A donor in a parabolic well and a parallel magnetic field

The confinement has ω_x = 0.25, and B = 1 lies along z. In effective atomic units and without spin, H = ½(p + A)² + 0.03125x² − 1/r, with A = (0, x, 0). Enclose E, the lowest level with even parity under (x, y) → (−x, −y) and odd parity under z → −z, in the 3D continuum.

Bounds, including intermediate ones, are rounded outwards (lower ones down, upper ones up). Gaps and percentages come from the printed numbers.

Expanded, H = H₀ − 1/r with H₀ = ½p² + 0.53125x² + x p_y. Its normal modes have Ω⁴ − 1.0625Ω² = 0, or Ω = 0 and 1.0308, and motion along z is free. So its spectrum in the sector starts at E₀ ≈ 0.5154.

By the diamagnetic inequality in the half-space z > 0, 0.245(p + A)² − 1/r ≥ −0.125/0.49. The rest of H is at least 0.2701, so E ≥ 0.0149. Giving 0.027p² to the attraction puts its level n = 2 at −0.125/0.054. Then H₀ − 0.027p² has Ω⁴ − 1.00513Ω² = 0, or Ω = 0 and 1.00256, so it's at least 0.5012. Together, E ≥ −1.8137. From above, the trial function r e^(−λr) with nℓ, m = 2p, 0 has ⟨H⟩ = 0.5λ² − 0.5λ + (51/64)/λ², and λ = 1.3 gives E ≤ 0.6666.

To prove E ≥ ε, show that H − ε has no negative eigenvalue. For a share t of the kinetic energy, write H − ε = [t(p² + λ²)/2 − 1/r] + W. The bracket is diagonal in the Sturmians, which are Coulomb functions with the common exponent λ and ⟨1/r⟩ = 1. Its entries are tλn − 1, with n = radial nodes + ℓ + 1, so only the first few are negative. If W ≥ 0, then W ≥ WP(PWP)⁻¹PW for any projector P (Aronszajn), and with P on a few Sturmians that leaves a finite matrix. For one function φ, with w = ⟨s, Wφ⟩ on each Sturmian s, the determinant changes sign, so that one negative eigenvalue is lifted, if ⟨φ, Wφ⟩ + Σw²/(tλn − 1) < 0. Sturmians left out of a table have w = 0.

Take t = 0.052, λ = 7 and ε = −0.8. Then H₀ − 0.026p² has Ω⁴ − 1.0073Ω² = 0, or Ω = 0 and 1.0036, so it's at least 0.50180. That is at least ε + tλ²/2 = 0.474, so W ≥ 0. For the single Sturmian φ with nℓ, m = 2p, 0,
  Wφ = [13.272/r − 23.7 + 0.53125x² + x p_y]φ.
The table has each operator's element between s and φ at λ = 1. By scaling, w is their sum with the weights −23.7/7 ≈ −3.3857, 0.53125/7³ ≈ 0.0015488 and 1/7 ≈ 0.14286, plus 13.272 for s = φ.
s (nℓ, m) | overlap | x² | x p_y | w | tλn − 1 | w²/(tλn − 1)
2p, 0 | 2 | 3 | 0 | 6.505 | −0.272 | −155.6
3p, 0 | −1 | −9/2 | 0 | 3.379 | 0.092 | 124.1
4p, 0 | 0 | 9√10/10 | 0 | 0.004408 | 0.456 | 4.3e-5
4f, 2 | 0 | 2√3 | √3/2 | 0.1291 | 0.456 | 0.037
4f, 0 | 0 | −6√10/5 | 0 | −0.005877 | 0.456 | 7.6e-5
4f, −2 | 0 | 2√3 | −√3/2 | −0.1184 | 0.456 | 0.031
5p, 0 | 0 | −3√5/10 | 0 | −0.001039 | 0.82 | 1.3e-6
5f, 2 | 0 | −√6/2 | 0 | −0.001897 | 0.82 | 4.4e-6
5f, 0 | 0 | 3√5/5 | 0 | 0.002078 | 0.82 | 5.3e-6
5f, −2 | 0 | −√6/2 | 0 | −0.001897 | 0.82 | 4.4e-6
The last column and ⟨φ, Wφ⟩ = 6.505 add up to −25 < 0. That lifts the bracket's only negative entry, so E ≥ −0.8.

Now P takes all Sturmians with n ≤ N. The upper bound is Rayleigh–Ritz's in the same shells, with its own λ, and both are checked in interval arithmetic.
N | functions | λ | t | lower | upper | gap/binding | seconds, given λ
2 | 1 | 7 | 0.052 | −0.8 | 0.67 | 5.9 | 0.01
3 | 2 | 5.5 | 0.052 | −0.29 | 0.62 | 3.6 | 0.02
4 | 6 | 4.5 | 0.054 | −0.05 | 0.39 | 1.8 | 0.02
6 | 19 | 4 | 0.048 | 0.11 | 0.315 | 0.82 | 0.02
8 | 44 | 4 | 0.041 | 0.174 | 0.283 | 0.43 | 0.03
11 | 110 | 3 | 0.054 | 0.237 | 0.2705 | 0.13 | 0.06
15 | 280 | 3 | 0.053 | 0.2589 | 0.2653 | 0.026 | 0.4
18 | 489 | 3 | 0.052 | 0.2630 | 0.2646 | 0.0064 | 1
With E₀ ≈ 0.51539, the binding energy obeys 0.2507 ≤ E₀ − E ≤ 0.2524, and relative gaps use its lower end. The earlier lower bounds fall short of the best upper one by 99.6% (diamagnetic inequality), 829% (shared kinetic energy) and 425% (one-function projection).

Keeping only the lowest angular momenta, at N = 15 and the same λ, with t searched afresh:
max ℓ | its weight in ψ at N = 18 (uncertified) | lower | upper
1 | 0.7002 | none found | 0.602
3 | 0.2195 | none found | 0.367
5 | 0.0585 | 0.10 | 0.301
7 | 0.0157 | 0.208 | 0.279
9 | 0.0044 | 0.241 | 0.2699

The best Ritz function's moments (uncertified), with the first trial's in brackets, are ⟨1/r⟩ ≈ 0.416 (0.650), ⟨x²⟩ ≈ 0.704 (0.888), ⟨y²⟩ ≈ 1.09 (0.888), ⟨z²⟩ ≈ 8.55 (2.66) and ⟨L_z⟩ ≈ 0.151 (0).

Other levels, bounded the same way:
sector | level | lower | upper | level − E ≥ | ≤
even m, even in z | 1 | −0.31514 | −0.31504 | −0.57974 | −0.57804
odd m, even in z | 1 | 0.0871 | 0.0885 | −0.1775 | −0.1745

Varying B:
B | E₀ | binding at least | at most
0.35 | 0.2151 | 0.19948 | 0.19976
0.7 | 0.3717 | 0.2309 | 0.2329
1 | 0.5154 | 0.2507 | 0.2524